Critical couplings of the finite-range well √r in two dimensions, from Birman–Schwinger traces

In the continuum in two dimensions, H = −∇² − g v(r) (ħ = 1, mass ½), with v(r) = √r for r < 1 and v = 0 beyond. Bound states with |m| = 1 appear at couplings g₁ < g₂ < …. Bound the first two from the sums Tₙ = Σⱼ gⱼ⁻ⁿ, then repeat for |m| = 2 and for |m| = 3.

Bounds are rounded outwards (lower ones down, upper ones up). Percentages come from the printed numbers.

At zero energy the radial function is r f, with f″ + 3f′/r = −g v f and f(0) = 1. It joins 1/r at r = 1 when the Jost function D(g) = f(1) + f′(1)/2 vanishes. In f = Σ(−g)ⁿfₙ, with f₀ = 1, the step from v fₙ to fₙ₊₁ turns r^p into r^(p+2)/((p + 2)(p + 4)). With D = Σ(−g)ⁿdₙ, so that dₙ₊₁ = ∫₀¹ r v fₙ dr/2:

v f₀ = √r
f₁ = 4r^(5/2)/45
d₁ = 1/5 = 0.2
v f₁ = 4r³/45
f₂ = 4r⁵/1575
d₂ = 2/225 ≈ 0.008888889
v f₂ = 4r^(11/2)/1575
f₃ = 16r^(15/2)/448875
d₃ = 4/23625 ≈ 0.0001693122
v f₃ = 16r⁸/448875
f₄ = 2r¹⁰/6733125
d₄ = 4/2244375 ≈ 1.782233×10⁻⁶
d₅ = 2/168328125

Decimals are shown rounded, and later steps use unrounded values. D is the determinant Π(1 − g/gⱼ) of a positive kernel, so T₁ = d₁, T₂ = d₁T₁ − 2d₂, and so on by Newton's identities:

T₂ = 1/25 − 4/225 = 1/45 ≈ 0.02222222
T₃ = 1/225 − 2/1125 + 4/7875 = 1/315 ≈ 0.003174603
T₄ = 1/1575 − 2/10125 + 4/118125 − 16/2244375 = 5/10773 ≈ 0.0004641233
T₅ ≈ 0.00006807141

Positivity means Tₙ^(−1/n) < g₁ < Tₙ₋₁/Tₙ. By Bonferroni's inequalities, the first zero of D cut off at order n is a lower bound for odd n and an upper one for even n. A validated node count gives 6.8142262 < g₁ < 6.8142263, and brackets give each printed bound's relative error, from the middle of that interval.

n | Tₙ^(−1/n) | Tₙ₋₁/Tₙ | zero at order n
1 | 5.00 (27%) | none | 5.00 (27%)
2 | 6.70 (1.7%) | 9.00 (32%) | 7.50 (10%)
3 | 6.804 (0.15%) | 7.00 (2.7%) | 6.778 (0.53%)
4 | 6.8130 (0.018%) | 6.840 (0.38%) | 6.8160 (0.026%)
5 | 6.81407 (0.0023%) | 6.8182 (0.058%) | 6.814172 (0.00080%)

Four traces also define a 2×2 Ritz problem, (T₁ − gT₂)(T₃ − gT₄) = (T₂ − gT₃)², or g² − (189/2)g + 1197/2 = 0. Its roots G₁ ≈ 6.8265 and G₂ ≈ 87.674 give g₁ ≤ 6.827, 2.0 times closer than T₃/T₄, and g₂ ≤ 87.7. Taking G₂⁻⁴ ≈ 1.69×10⁻⁸ out of T₄ raises that trace's bound from 6.813051 to g₁ ≥ 6.813113, which removes 5.3% of its error. Taking G₁⁻² ≈ 0.021459 out of T₂ gives g₂ ≥ 36.1, which is 15% below the node count's g₂ ≈ 42.306.

For |m| = 2, the divisor is (p + 2)(p + 6) and D = f(1) + f′(1)/4:
v f₀ = √r
f₁ = 4r^(5/2)/65
d₁ = 1/10 = 0.1
v f₁ = 4r³/65
f₂ = 4r⁵/2925
d₂ = 1/325 ≈ 0.003076923
v f₂ = 4r^(11/2)/2925
f₃ = 16r^(15/2)/1009125
d₃ = 2/43875 ≈ 0.00004558405
v f₃ = 16r⁸/1009125
f₄ = 4r¹⁰/35319375
d₄ = 2/5045625 ≈ 3.963830×10⁻⁷
T₂ = 1/100 − 2/325 = 1/260 ≈ 0.003846154
T₃ = 1/2600 − 1/3250 + 2/14625 = 1/4680 ≈ 0.0002136752
T₄ = 1/46800 − 1/84500 + 1/219375 − 8/5045625 = 7/559728 ≈ 0.00001250607
Then g² − (351/2)g + 2691 = 0, so 16.816 ≤ g₁ ≤ 16.98 and, from T₂, 51.5 ≤ g₂ ≤ 158.6.

For |m| = 3, the divisor is (p + 2)(p + 8) and D = f(1) + f′(1)/6:
v f₀ = √r
f₁ = 4r^(5/2)/85
d₁ = 1/15 ≈ 0.06666667
v f₁ = 4r³/85
f₂ = 4r⁵/4675
d₂ = 2/1275 ≈ 0.001568627
v f₂ = 4r^(11/2)/4675
f₃ = 16r^(15/2)/1893375
d₃ = 4/210375 ≈ 0.00001901367
v f₃ = 16r⁸/1893375
f₄ = r¹⁰/18933750
d₄ = 4/28400625 ≈ 1.408420×10⁻⁷
T₂ = 1/225 − 4/1275 = 1/765 ≈ 0.001307190
T₃ = 1/11475 − 2/19125 + 4/70125 = 1/25245 ≈ 0.00003961180
T₄ = 1/378675 − 2/975375 + 4/3155625 − 16/28400625 = 1/772497 ≈ 1.294503×10⁻⁶
Then g² − (561/2)g + 15147/2 = 0, so 29.648 ≤ g₁ ≤ 30.27 and, from T₂, 68.1 ≤ g₂ ≤ 251.

In these two cases node counts give g₁ ≈ 16.836 and 29.741, and g₂ ≈ 64.638 and 89.891, so g₂/g₁ goes from 6.21 to 3.84 and 3.02. Bargmann's 1/T₁ now falls short of g₁ by 41% and 50%, and T₂^(−1/2) by 4.2% and 7.0%. Since 30.27 < 36.1, the first |m| = 3 level binds before the second |m| = 1 level.